Weighted clusters for the spin-1/2 ring-exchange model on the frustrated bilayer Lieb lattice, J = (1, 1, 1, 1), K = 1

Spins 1/2 sit on the infinite frustrated bilayer Lieb lattice. Its 2D cell has six sites (A1, A2, B1 to B4), and B1(0,−1) is B1 shifted by (0,−1) cells. Each cell's 19 bonds form four symmetry classes:
class 1, J₁ = 1: A1–B1, A1–B1(0,−1), A1–B4, A1–B4(−1,0), A2–B2, A2–B2(0,−1), A2–B3, A2–B3(−1,0) (in a layer, making separate nets)
class 2, J₂ = 1: A1–A2 (rungs, making dimers)
class 3, J₃ = 1: B1–B2, B3–B4 (rungs, making dimers)
class 4, J₄ = 1: A1–B2, A1–B2(0,−1), A1–B3, A1–B3(−1,0), A2–B1, A2–B1(0,−1), A2–B4, A2–B4(−1,0) (diagonals between the layers, making separate nets)
H = Σ J Sᵢ·Sⱼ + K Σ R counts each bond once, with K = 1 and ħ = 1. Each cell has a term R on the rings A1–B1(0,−1)–A2–B1, A1–B2(0,−1)–A2–B2, A1–B3(−1,0)–A2–B3 and A1–B4(−1,0)–A2–B4. It is the cyclic permutation of the four spins plus its inverse. Bound the ground-state energy per site, e.

Bounds are rounded outwards (lower ones down, upper ones up). Gaps and percentages come from the printed numbers.

Let c₁, c₂, c₃, c₄ be the means of ⟨S·S⟩ over each class and r that of ⟨R⟩ over the rings. Then e = (4/3)c₁ + (1/6)c₂ + (1/3)c₃ + (4/3)c₄ + (2/3)r. One bond has S·S = −3/4, 1/4 at total spin 0, 1, with levels −0.75, 0.25. R lies between −2 and 2. Term by term, e ≥ −(19/6) × 0.75 − (2/3) × 2 > −3.7084.

Any state bounds e from above. These repeat a unit along the given cell vectors, perhaps with commuting or disjoint gates on top, so that interval arithmetic can evaluate them on the infinite lattice.
optimized unit | repeated by | e ≤
six unentangled spins | (1,0) (0,1) | −0.5416
one 12-site cluster | (1,0) (0,2) | −0.8590
one 12-site cluster joined by one 4-site gate | (1,1) (1,−1) | −1.0004

For Anderson's cluster bound, spread one cell's total couplings, 8 for c₁, 1 for c₂, 2 for c₃, 8 for c₄ and 4 for r, over the matching terms in a cluster, to make an operator W. Averaged over its symmetry copies, ⟨W⟩ = 6e in the ground state, so e ≥ λ/6 for its lowest eigenvalue λ. The weights can be tuned, and other terms added with weights that cancel over equivalent places, since neither changes that average. These are six of 50 clusters tried with tuned weights, each the best trade-off of bound and simplicity in its size range, except III, picked as a weaker contrast:
I, A1 with six of its nine neighbours: A1, B1(0,−1), A2, B2(0,−1), B1, B4, B4(−1,0)
II, A1 with eight of its nine neighbours: A1, B1(0,−1), A2, B2(0,−1), B1, B4, B4(−1,0), B3, B3(−1,0)
III, a class-3 bond with its four neighbours and four further sites: B1, B2, A1, A2, A1(0,1), A2(0,1), B1(0,1), B1(0,−1), B2(0,1), B2(0,−1)
IV, a triangle with seven of its nine neighbours and one further site: A1, B1, B2, A2, A1(0,1), A2(0,1), B1(0,−1), B2(0,−1), B4, B4(−1,0), B2(0,1)
V, B1 with its five neighbours and seven further sites: B1, A1, B2, A2, A1(0,1), A2(0,1), B1(0,−1), B2(0,−1), B1(0,1), B4, B4(−1,0), B3, B3(−1,0)
VI, a tetrahedron with its eight neighbours and four further sites: A1, A2, B1, B2, A1(0,1), A2(0,1), B1(0,−1), B2(0,−1), B1(0,1), B2(0,1), A1(0,2), A2(0,2), B3, B4, B3(−1,0), B4(−1,0)

The table has certified lower bounds on e, with the number of free weights in brackets. The gap is from a row's best bound to the best trial state's energy, relative to 1.1671, that state's depth below the infinite-temperature energy 1/6.
cluster | sites | bonds by class | equal weights | tuned weights | added pair terms | added four-site terms | gap | seconds
I | 7 | 5+1+1+5 | −1.8606 | −1.6979 (7) | −1.6932 (9) | −1.6932 (26) | 59% | <0.1
II | 9 | 7+1+3+7 | −1.4760 | −1.4760 (11) | −1.4760 (18) | −1.4760 (161) | 41% | 0.2
III | 10 | 8+2+3+8 | −1.7440 | −1.5243 (3) | none free | −1.4874 (13) | 42% | 0.4
IV | 11 | 9+2+2+9 | −1.4778 | −1.3786 (19) | −1.3612 (32) | not run | 31% | 1
V | 13 | 11+2+4+11 | −1.4508 | −1.2662 (23) | −1.2368 (44) | not run | 20% | 9
VI | 16 | 14+3+5+14 | −1.4463 | −1.2354 (17) | −1.2114 (29) | not run | 18% | 49
On VI, tuned weights close 47% of the gap from −1.4463 and added pair terms 5.4%. The 9 sites of II beat the 10 of III by 0.0114.

Number the sites of II from 1 to 9. Equal weights put 8/7 for c₁ on 1–2, 1–5, 1–6, 1–7, 3–4, 3–8, 3–9; 1 for c₂ on 1–3; 2/3 for c₃ on 2–4, 6–8, 7–9; 8/7 for c₄ on 1–4, 1–8, 1–9, 2–3, 3–5, 3–6, 3–7; 4/3 for r on 1–2–3–5, 1–7–3–6, 1–9–3–8. For total Sᶻ = 1/2, 3/2, 5/2, 7/2, 9/2, W's lowest levels are −8.8556, −8.1407, −5.8722, −2.9627, 12.7500. Interval Cholesky factorization proves W ≥ −8.8556, so e ≥ −1.4760.

The best lower bound is the table's entry for VI with added pair terms, whose certificate isn't printed. So −1.2114 ≤ e ≤ −1.0004, which is 0.4588 to 0.6698 below the unentangled state's −0.5416. Diagonalizing 18 sites with periods (1,1) (1,−2) gives an uncertified −1.0796.
uncertified mean | optimum of cluster VI | best trial state | difference × coefficient in e
c₁ | −0.0961 | −0.0005 | 0.1275
c₂ | −0.2263 | −0.7489 | −0.0871
c₃ | −0.1689 | −0.2557 | −0.0289
c₄ | −0.0959 | 0.0002 | 0.1281
r | −1.2920 | −1.1851 | 0.0713
The last column adds up to 0.2109, which differs from cluster VI's gap of 0.2110 owing to rounding.

Retuning cluster V, without added terms, at other values of K gives these bounds, beside some of its uncertified means:
K | e ≥ | r
0.25 | −0.7193 | −0.18
0.5 | −0.8192 | −0.90
0.75 | −1.0273 | −1.39
1.25 | −1.5114 | −1.48
1.5 | −1.7584 | −1.48
2 | −2.2544 | −1.49
Used as a trial state at another K, the original ground state has energy e + ((2/3)r)(K − 1), which can't be below that row's bound. Since e ≤ −1.0004, K = 2 gives r ≥ (−2.2544 + 1.0004)/(2/3) ≥ −1.881 and K = 0.25 gives r ≤ (−0.7193 + 1.0004)/(−0.5) ≤ −0.562.